Quantum Max Cut on a graph with 7 vertices and 17 edges

On 7 qubits, hᵢⱼ = (1 − SWAPᵢⱼ)/2 projects on a singlet. Bound the top eigenvalue λ of Σ hᵢⱼ over the 17 edges 1–2, 1–3, 1–5, 2–3, 2–5, 2–6, 2–7, 3–4, 3–5, 3–6, 3–7, 4–5, 4–6, 4–7, 5–6, 5–7, 6–7.

Bounds are rounded outwards (lower ones down, upper ones up). Percentages come from the printed bounds, and the share of λ that the matching achieves is rounded down.

Any state's score bounds λ from below. A maximum cut, {1,5,6,7} | {2,3,4}, misses 1–5, 2–3, 3–4, 5–6, 5–7, 6–7, and scores 11/2 as a product state. Singlets on the matching 2–7, 3–4, 5–6 leave 1/4 on the other edges, and score 3 + 14/4 = 6.5.

From above, a star of d edges has Σh ≤ (d+1)/2, so the positive parts of 2⟨h⟩ − 1 form a fractional matching. Its dual, yᵢ + yⱼ ≥ 1 with y = 1/2 on every vertex, gives λ ≤ (17 + 3.5)/2 = 10.25.

Squares of Hermitian operators are nonnegative, and expand by h² = h and {hᵢⱼ, hᵢₖ} = (hᵢⱼ + hᵢₖ − hⱼₖ)/2. Images are under the 4 symmetries generated by (6 7) and (3 5).
  (9 − 4h₁₂ − 5(h₁₃ + h₁₅))² = 81 − 36h₁₂ − 42.5(h₁₃ + h₁₅) − 10(h₂₃ + h₂₅) − 12.5h₃₅, weight 11
  (8 − 3(h₁₂ + h₂₃ + h₂₅) − 4(h₂₆ + h₂₇))² = 64 − 18(h₁₂ + h₂₃ + h₂₅) − 22(h₂₆ + h₂₇) − 4.5(h₁₃ + h₁₅ + h₃₅) − 6(h₁₆ + h₁₇ + h₃₆ + h₃₇ + h₅₆ + h₅₇) − 8h₆₇, weight 23
  (7 − 3(h₁₃ + h₃₄ + h₃₅ + h₃₆ + h₃₇) − 2h₂₃)² ≤ 49 − 12(h₁₃ + h₃₄ + h₃₅ + h₃₆ + h₃₇) − 9h₂₃ − 3(h₁₂ + h₂₅ + h₂₆ + h₂₇) − 4.5(h₁₅ + h₄₅ + h₄₆ + h₄₇ + h₅₆ + h₅₇ + h₆₇) (non-edges dropped), weight 23, 2 images
  (2 − (h₃₄ + h₄₅ + h₄₆ + h₄₇))² = 4 − 1.5(h₃₄ + h₄₅ + h₄₆ + h₄₇) − 0.5(h₃₅ + h₃₆ + h₃₇ + h₅₆ + h₅₇ + h₆₇), weight 246
  (7 − 3(h₂₆ + h₃₆ + h₅₆) − 4(h₄₆ + h₆₇))² = 49 − 12(h₂₆ + h₃₆ + h₅₆) − 14(h₄₆ + h₆₇) − 4.5(h₂₃ + h₂₅ + h₃₅) − 6(h₂₄ + h₂₇ + h₃₄ + h₃₇ + h₄₅ + h₅₇) − 8h₄₇, weight 17, 2 images
The weighted sum is ≥ 0, with constant 11×81 + 23×64 + 2×23×49 + 246×4 + 2×17×49 = 7267. Dropping non-edges, each coefficient of −h should reach 950:
  1–2: 11×36 + 23×18 + 2×23×3 = 948, short by 2
  1–3, 1–5: 11×42.5 + 2×23×4.5 + 23×12 = 950.5
  2–3, 2–5: 11×10 + 23×18 + 23×9 + 23×3 + 2×17×4.5 = 953
  2–6, 2–7: 23×22 + 2×23×3 + 17×12 + 17×6 = 950
  3–4, 4–5: 23×12 + 23×4.5 + 246×1.5 + 2×17×6 = 952.5
  3–5: 11×12.5 + 23×4.5 + 2×23×12 + 246×0.5 + 2×17×4.5 = 1069
  3–6, 3–7, 5–6, 5–7: 23×6 + 23×12 + 23×4.5 + 246×0.5 + 17×12 + 17×6 = 946.5, short by 3.5 each
  4–6, 4–7: 2×23×4.5 + 246×1.5 + 17×14 + 17×8 = 950
  6–7: 23×8 + 2×23×4.5 + 246×0.5 + 2×17×14 = 990
Since h ≤ 1, λ ≤ (7267 + 16)/950 < 7.6664.

Diagonalization certifies 7.24059 ≤ λ ≤ 7.24060. Measured from the lower end, the stars are 42% off and these squares 5.9%. At level k of a hierarchy, a semidefinite program finds the best sum of squares of degree-k polynomials in Paulis or swaps:
  Pauli level 1 (12 moments): λ ≤ 8.7805, 21% off
  swap level 1 (53 moments): λ ≤ 7.4081, 2.3% off
  Pauli level 2 (53 moments): λ ≤ 7.3903, 2.1% off
  swap level 2 (89 moments, 0.4 s): λ ≤ 7.24060, <0.001% off

Uncertified ⟨h⟩ at swap level 1 (in brackets, the top eigenstate), for one edge of each symmetry class: 0.46 (0.41) on 1–2, 0.67 (0.63) on 1–3, 0.25 (0.26) on 2–3, 0.63 (0.63) on 2–6, 0.46 (0.57) on 3–4, 0.01 (0.00) on 3–5, 0.45 (0.52) on 3–6, 0.50 (0.29) on 4–6, 0.12 (0.00) on 6–7. The relaxation puts 7.817 on the 21 pairs within {1…7}, where a total spin ≥ 1/2 allows (7 − 1)(7 + 3)/8 = 7.5. That constraint alone gives 7.24060, closing over 99% of the gap.

Total spin 7/2 scores 0. For each lower total spin S, the top eigenvalue, and its bound from swap level 1 with ⟨hS²⟩ = S(S+1)⟨h⟩ imposed:
  S = 5/2, irrep [6,1], dimension 7 − 1 = 6: 3.5; bound 3.501
  S = 3/2, irrep [5,2], dimension 21 − 7 = 14: 6; bound 6.001
  S = 1/2, irrep [4,3], dimension 35 − 21 = 14: x/2 ≈ 7.241, where x³ − 38x² + 478x − 1990 = 0; bound 7.241
Only S = 1/2 has a bound reaching λ.

By the printed squares alone, the matching achieves 6.5/7.6664 ≥ 84.7% of λ.